Is the CCSD density matrix that of any state? NCCHS with C2–N at 1.7 Å, (8e, 8o)

The model geometry is planar Cs, with these bond lengths in Å: C1–S 1.61; C1–C2 1.43; C2–N 1.16; C1–H 1.10. Angles: C1–C2–N 180°, S–C1–C2 124°, H–C1–C2 114°. From there C2–N is set to 1.7 Å, the pieces moving rigidly. H is the Coulomb Hamiltonian of 8 electrons in the 8 natural orbitals of a ¹A′ CASSCF/cc-pVDZ solution, with 14 inner orbitals (12 a′, 2 a″) kept full. This finite model is defined by its integrals in double precision, and its lower bounds say nothing about the continuum.

Orbitals (Cs labels; main atomic weights):
1 (a′): σ(C1–C2); C1 2p 37%, C2 2s 31%, C2 2p 20%
2 (a′): σ(C2–N); N 2p 48%, C2 2s 26%
3 (a′): in-plane π(C2–N); N 2p 58%, C2 2p 41%
4 (a″): π(C2–N); N 2p 53%, C2 2p 42%
5 (a″): π*(C2–N); N 2p 47%, C2 2p 46%
6 (a′): in-plane π*(C2–N); C2 2p 56%, N 2p 42%
7 (a′): σ*(C2–N); N 2p 49%, C2 2s 28%
8 (a′): σ*(C1–C2); C2 2p 36%, C1 2p 28%, C1 2s 19%

The determinant Φ with occupations |22220000⟩ lies at −527.9355 hartree. E is H's lowest singlet eigenvalue, in millihartree (mEh) from there, and −E will be called the correlation energy. Which positivity conditions do the CCSD moments break, and does that take the CCSD energy below E?

Energy bounds are rounded outwards (lower ones down, upper ones up), and the Hartree–Fock, MP2, CCSD and CCSD(T) energies towards E. The bounds' gaps, and the percentages that follow, come from the printed numbers.

⟨H⟩ is linear in the one- and two-electron density matrices (the moments), so its minimum under conditions that every state obeys is a lower bound, here certified in interval arithmetic. The minimizing moments are called the optimum. With annihilators a, occupations n = a†a and their total N, ⟨B†B⟩ ≥ 0 for any linear combination B of monomials aa (D), a†a† (Q) or a†a (G). For aaa (T1) or a†aa (T2), the three-electron terms cancel in ⟨B†B + BB†⟩ ≥ 0. The moments are spin-invariant, and obey the sum rules ⟨X(N − 8)⟩ = ⟨XS_z⟩ = 0 for X = 1 or a†a.

Full CI (924 ¹A′ functions) gives a state Ψ with the leading weights |22220000⟩ 0.720, |22202000⟩ 0.068, |22020200⟩ 0.059, |22111100⟩ 0.052, |21120110⟩ 0.022, |21211010⟩ 0.020. Ψ proves E ≤ −271.35 and is numerically exact, so a lower bound's gap to that is its own slack. MP2, CCSD (iterated from the CISD amplitudes) and CCSD(T) are floating-point values for the same H, on the restricted Hartree–Fock solution that Φ relaxes to. Its HOMO–LUMO gap is 0.45 hartree. In mEh from Φ, it lies at −28.05, MP2 at −165.50, CCSD at −261.02 and CCSD(T) at −288.91.

The CCSD moments are symmetrized matrix elements between its left (Λ) and right states. They obey the sum rules and give its energy, but since the two states differ, squares need not be positive. Like the optima, they are uncertified. In this selection, n with no arrow counts both spins, and S is an orbital's spin.
rounded mean of | Ψ | CCSD | DQG+T1+T2 | DQG
n₁ | 1.982 | 1.984 | 1.981 | 1.973
n₂ | 1.903 | 1.918 | 1.899 | 1.893
n₃ | 1.746 | 1.813 | 1.739 | 1.751
n₄ | 1.731 | 1.776 | 1.725 | 1.732
n₅ | 0.270 | 0.224 | 0.275 | 0.269
n₆ | 0.254 | 0.186 | 0.260 | 0.247
n₇ | 0.100 | 0.086 | 0.105 | 0.113
n₈ | 0.014 | 0.013 | 0.014 | 0.022
a†₅↑a†₅↓a₄↓a₄↑ | −0.270 | −0.249 | −0.269 | −0.272
a†₆↑a†₆↓a₃↓a₃↑ | −0.255 | −0.221 | −0.253 | −0.251
a†₇↑a†₇↓a₂↓a₂↑ | −0.127 | −0.115 | −0.129 | −0.135
S₃·S₄ | −0.041 | −0.051 | −0.045 | −0.042
S₆·S₇ | −0.019 | −0.019 | −0.020 | −0.020

An eigenvalue is the least value of a condition's mean square over B with coefficients of norm 1. For the CCSD moments:
condition | eigenvalue | its operator B
D | −0.016 | 0.87 a₆↓a₆↑ − 0.41 a₅↓a₅↑ + 0.21 a₃↓a₃↑ − 0.10 a₄↓a₄↑ + …
Q | −0.016 | 0.87 a†₃↑a†₃↓ − 0.41 a†₄↑a†₄↓ + 0.21 a†₆↑a†₆↓ − 0.10 a†₅↑a†₅↓ + …
G | −0.029 | 0.52 a†₃↑a₆↑ + 0.52 a†₃↓a₆↓ − 0.42 a†₄↑a₅↑ − 0.42 a†₄↓a₅↓ − 0.12 n₇↑ + …
T1 | −0.012 | 0.50 a₅↓a₅↑a₃↑ + 0.47 a₅↑a₄↓a₃↑ + 0.33 a₆↑a₄↓a₄↑ − 0.33 a₅↓a₄↑a₃↑ − 0.31 a₆↑a₅↓a₄↑ + …
T2 | −0.038 | 0.47 n₆↑a₃↑ + 0.31 n₆↓a₃↑ + 0.27 a†₄↓a₅↓a₃↑ − 0.26 a†₃↓a₆↓a₃↑ + 0.25 a†₄↑a₅↑a₃↑ + …

CCSD violates D, for example on orbitals 3 [in-plane π(C2–N)] and 6 [in-plane π*(C2–N)]. Take B₁ = a₃↓a₃↑ and B₂ = a₆↓a₆↑.
rounded mean of | Ψ | CCSD
B₁†B₁ = n₃↑n₃↓ | 0.830 | 0.857
B₂†B₂ = n₆↑n₆↓ | 0.084 | 0.044
B₁†B₂ = a†₃↑a†₃↓a₆↓a₆↑ | −0.255 | −0.221
In the last column the cross term's size exceeds the Cauchy–Schwarz limit √(0.857×0.044) = 0.194. For B = B₁ + 3B₂, ⟨B†B⟩ = 0.857 + 9×0.044 − 6×0.221 = −0.073, against 0.056 in Ψ.

CCSD violates Q, for example on orbitals 3 [in-plane π(C2–N)] and 6 [in-plane π*(C2–N)]. Take B₁ = a†₆↑a†₆↓ and B₂ = a†₃↑a†₃↓.
rounded mean of | Ψ | CCSD
B₁†B₁ = (1−n₆↑)(1−n₆↓) = 1 − n₆↑ − n₆↓ + n₆↑n₆↓ | 0.830 | 0.857
B₂†B₂ = (1−n₃↑)(1−n₃↓) = 1 − n₃↑ − n₃↓ + n₃↑n₃↓ | 0.084 | 0.044
B₁†B₂ = a₆↓a₆↑a†₃↑a†₃↓ = a†₃↑a†₃↓a₆↓a₆↑ | −0.255 | −0.221
In the last column the cross term's size exceeds the Cauchy–Schwarz limit √(0.857×0.044) = 0.194. For B = B₁ + 3B₂, ⟨B†B⟩ = 0.857 + 9×0.044 − 6×0.221 = −0.073, against 0.056 in Ψ.

CCSD violates G, for example on orbitals 3 [in-plane π(C2–N)], 4 [π(C2–N)], 5 [π*(C2–N)] and 6 [in-plane π*(C2–N)]. Take B₁ = a†₆↑a₃↓, B₂ = a†₄↑a₅↓ and B₃ = a†₃↑a₆↓.
rounded mean of | Ψ | CCSD
B₁†B₁ = n₃↓(1−n₆↑) = n₃↓ − n₃↓n₆↑ | 0.847 | 0.875
B₂†B₂ = (1−n₄↑)n₅↓ = n₅↓ − n₄↑n₅↓ | 0.110 | 0.085
B₃†B₃ = (1−n₃↑)n₆↓ = n₆↓ − n₃↑n₆↓ | 0.101 | 0.062
B₁†B₂ = a†₃↓a₆↑a†₄↑a₅↓ = −a†₃↓a†₄↑a₆↑a₅↓ | 0.114 | 0.119
B₁†B₃ = a†₃↓a₆↑a†₃↑a₆↓ = −a†₃↑a†₃↓a₆↓a₆↑ | 0.255 | 0.221
B₂†B₃ = a†₅↓a₄↑a†₃↑a₆↓ = −a†₃↑a†₅↓a₆↓a₄↑ | 0.063 | 0.062
For B = B₁ + 2B₂ − 5B₃, the last column gives ⟨B†B⟩ = 0.875 + 4×0.085 + 25×0.062 + 4×0.119 − 10×0.221 − 20×0.062 = −0.209, against 0.458 in Ψ.

CCSD violates T1, for example on orbitals 3 [in-plane π(C2–N)], 6 [in-plane π*(C2–N)] and 8 [σ*(C1–C2)]. Take B₁ = a₈↑a₆↓a₆↑ and B₂ = a₈↑a₃↓a₃↑ (braces are anticommutators).
rounded mean of | Ψ | CCSD
{B₁†, B₁} = n₆↑n₆↓n₈↑ + (1−n₆↑)(1−n₆↓)(1−n₈↑) = 1 − n₆↑ − n₆↓ − n₈↑ + n₆↑n₆↓ + n₆↑n₈↑ + n₆↓n₈↑ | 0.826 | 0.851
{B₂†, B₂} = n₃↑n₃↓n₈↑ + (1−n₃↑)(1−n₃↓)(1−n₈↑) | 0.089 | 0.050
{B₁†, B₂} = [n₈↑ + (1−n₈↑)]a†₆↑a†₆↓a₃↓a₃↑ = a†₆↑a†₆↓a₃↓a₃↑ | −0.255 | −0.221
In the last column the cross term's size exceeds the Cauchy–Schwarz limit √(0.851×0.050) = 0.206. For B = B₁ + 4B₂, ⟨B†B + BB†⟩ = 0.851 + 16×0.050 − 8×0.221 = −0.117, against 0.210 in Ψ.

CCSD violates T2, for example on orbitals 3 [in-plane π(C2–N)], 6 [in-plane π*(C2–N)] and 8 [σ*(C1–C2)]. Take B₁ = a†₈↓a₃↓a₃↑ and B₂ = a†₈↓a₆↓a₆↑.
rounded mean of | Ψ | CCSD
{B₁†, B₁} = n₃↑n₃↓(1−n₈↓) + (1−n₃↑)(1−n₃↓)n₈↓ = n₈↓ + n₃↑n₃↓ − n₃↑n₈↓ − n₃↓n₈↓ | 0.826 | 0.851
{B₂†, B₂} = n₆↑n₆↓(1−n₈↓) + (1−n₆↑)(1−n₆↓)n₈↓ | 0.089 | 0.050
{B₁†, B₂} = [(1−n₈↓) + n₈↓]a†₃↑a†₃↓a₆↓a₆↑ = a†₃↑a†₃↓a₆↓a₆↑ | −0.255 | −0.221
In the last column the cross term's size exceeds the Cauchy–Schwarz limit √(0.851×0.050) = 0.206. For B = B₁ + 4B₂, ⟨B†B + BB†⟩ = 0.851 + 16×0.050 − 8×0.221 = −0.117, against 0.210 in Ψ.

The lower bounds L are:
conditions | L | gap over −E | seconds
DQ | −1740.52 | 541% | 0.2
DQG | −299.33 | 10% | 0.3
DQG+T1 | −286.18 | 5.5% | 0.7
DQG+T1+T2 | −275.92 | 1.7% | 5.5
Each comes with an identity ⟨H⟩ − L = a sum of squares, which holds for any moments that obey the sum rules. Split by condition, the certificates found give, in mEh:
certificate | moments | D | Q | G | T1 | T2 | rounding | ⟨H⟩ − L
DQ | Ψ | 712.69 | 756.47 | – | – | – | 0.01 | 1469.17
DQ | CCSD | 715.74 | 763.76 | – | – | – | 0.00 | 1479.50
DQG | Ψ | 3.04 | 5.26 | 19.66 | – | – | 0.02 | 27.98
DQG | CCSD | 2.36 | 4.31 | 31.64 | – | – | 0.00 | 38.31
DQG+T1 | Ψ | 0.65 | 1.18 | 7.33 | 5.65 | – | 0.02 | 14.83
DQG+T1 | CCSD | −0.13 | 0.02 | 21.63 | 3.64 | – | 0.00 | 25.16
DQG+T1+T2 | Ψ | 0.01 | 0.07 | 1.58 | 0.00 | 2.91 | 0.00 | 4.57
DQG+T1+T2 | CCSD | 0.02 | 0.15 | 11.00 | 0.00 | 3.74 | −0.01 | 14.90

CCSD is at least 10.33 mEh above E (about 3.8% of −E), although no state has its moments. DQG+T1 already shows that CCSD(T) is below E, and DQG+T1+T2 puts it at least 12.99 mEh below (about 4.8% of −E). MP2 is at least 105.85 mEh above E (about 39% of −E).